Landau levels with both Rashba and Dresselhaus coupling

An electron in the continuum plane has H = ½π² + (σ_xπ_y − σ_yπ_x) + 0.1(σ_xπ_x − σ_yπ_y) − 0.125σ_z, with π = p + 0.25(−y, x) for a field B = 0.5, Pauli matrices σ and ħ = m = e = 1. With n the Landau index, the parity (−1)ⁿσ_z is conserved. Enclose E, the lowest Landau level of parity −1.

Bounds, including intermediate ones, are rounded outwards (lower ones down, upper ones up). Relative gaps and percentages come from the printed numbers.

The state (n, σ_z) has energy ½(n + ½) − 0.125σ_z. The Rashba term joins (n, ↑) to (n + 1, ↓), with the squared element 2·0.5·1²(n + 1) = (n + 1). The Dresselhaus term joins (n, ↓) to (n + 1, ↑), with 0.01(n + 1). The sector is a chain with energies aᵢ and bonds bᵢ from i to i + 1:
i | n, spin | aᵢ | bᵢ²
0 | 0, ↓ | 0.375 | 0.01
1 | 1, ↑ | 0.625 | 2
2 | 2, ↓ | 1.375 | 0.03
3 | 3, ↑ | 1.625 | 4
4 | 4, ↓ | 2.375 | 0.05
5 | 5, ↑ | 2.625 | 6
6 | 6, ↓ | 3.375 | 0.07
7 | 7, ↑ | 3.625 | 8
8 | 8, ↓ | 4.375 | 0.09
9 | 9, ↑ | 4.625 | 10

Completing the square on the lowering operator leaves 0.25 − 0.125 − 2 = −1.875 for ↑ and 0.25 + 0.125 − 0.02 = 0.355 for ↓, so H ≥ −1.875.

Cutting the chain gives upper bounds. For lower bounds, Cauchy–Schwarz trades each bond b of the tail for shifts −w and −b²/w of its two sites. If the tail then stays above ε, there are at most as many levels below ε as negative pivots dᵢ = aᵢ − ε − bᵢ²/dᵢ₊₁.

Keep 4 sites, with w alternating between 2 and 0.043 from b₃ on. Site 4 becomes 2.375 − 0.043 − 4/2 ≥ 0.332, and site 5 becomes 2.625 − 2 − 0.05/0.043 ≥ −0.538. Every two sites these rise by 0 and 0.53. At ε = −0.540:
  d₃ = 2.165 − 2 ≈ 0.165
  d₂ = 1.915 − 0.03/0.165 ≈ 1.73318
  d₁ = 1.165 − 2/1.73318 ≈ 0.01105
  d₀ = 0.915 − 0.01/0.01105 ≈ 0.010
With no negative pivots, E ≥ −0.540. The plain cut at ε = −0.475 has
  d₃ = 2.1
  d₂ = 1.85 − 0.03/2.10 ≈ 1.8357
  d₁ = 1.1 − 2/1.8357 ≈ 0.0105
  d₀ = 0.85 − 0.01/0.0105 ≈ −0.10
With one negative pivot, E ≤ −0.475.

Keep 8 sites, with w alternating between 2 and 0.029 from b₇ on. Site 8 becomes 4.375 − 0.029 − 8/2 ≥ 0.3460000, and site 9 becomes 4.625 − 2 − 0.09/0.029 ≥ −0.4784483. Every two sites these rise by 0 and 0.31. At ε = −0.4864503:
  d₇ = 4.1114503 − 2 ≈ 2.11145
  d₆ = 3.8614503 − 0.07/2.11145 ≈ 3.828298
  d₅ = 3.1114503 − 6/3.828298 ≈ 1.544174
  d₄ = 2.8614503 − 0.05/1.544174 ≈ 2.82907053
  d₃ = 2.1114503 − 4/2.82907053 ≈ 0.69755837
  d₂ = 1.8614503 − 0.03/0.69755837 ≈ 1.818443146
  d₁ = 1.1114503 − 2/1.818443146 ≈ 0.011608381
  d₀ = 0.8614503 − 0.01/0.011608381 ≈ 0.0000037
With no negative pivots, E ≥ −0.4864503. The plain cut at ε = −0.4864487 has
  d₇ = 4.1114487
  d₆ = 3.8614487 − 0.07/4.1114 ≈ 3.844423
  d₅ = 3.1114487 − 6/3.844423 ≈ 1.5507464
  d₄ = 2.8614487 − 0.05/1.5507464 ≈ 2.82920616
  d₃ = 2.1114487 − 4/2.82920616 ≈ 0.69762455
  d₂ = 1.8614487 − 0.03/0.69762455 ≈ 1.818445626
  d₁ = 1.1114487 − 2/1.818445626 ≈ 0.011608281
  d₀ = 0.8614487 − 0.01/0.011608281 ≈ −0.0000053
With one negative pivot, E ≤ −0.4864487.

In exact arithmetic, with gaps relative to the cyclotron energy 0.5:
sites | first w | lower | upper | relative gap | seconds
1 | 1.8 | −1.5 | 0.4 | 3.8 | 0.02
2 | 2 | −1.4 | 0.4 | 3.6 | 0.04
3 | 0.19 | −0.544 | −0.470 | 0.15 | 0.03
4 | 2 | −0.540 | −0.475 | 0.13 | 0.04
5 | 0.045 | −0.48660 | −0.48610 | 0.0010 | 0.03
6 | 2 | −0.48660 | −0.48627 | 6.6e-4 | 0.04
8 | 2 | −0.4864503 | −0.4864487 | 3.2e-6 | 0.05
10 | 2 | −0.4864498270 | −0.4864498227 | 8.6e-9 | 0.05

The eigenstate's weights on sites 0 to 7 are about 0.0080, 0.5971, 0.3611, 0.0223, 0.0111, 2.3e-4, 9.5e-5 and 1.1e-6 (uncertified). They give ⟨σ_z⟩ ≈ 0.239. Second-order perturbation theory from site 0 gives 0.375 − 0.01/0.25 ≈ 0.335, which is above the best upper bound by 164% of 0.5.

The first three levels of each parity:
parity | level | lower | upper
+1 | 1 | −0.58200 | −0.58199
+1 | 2 | −0.28267 | −0.28266
+1 | 3 | 0.22039 | 0.22040
−1 | 1 | −0.48645 | −0.48644
−1 | 2 | −0.04717 | −0.04716
−1 | 3 | 0.38084 | 0.38085
The ground level has parity +1, and the first gap lies between 0.09554 and 0.09556, against 0.25 without spin–orbit coupling.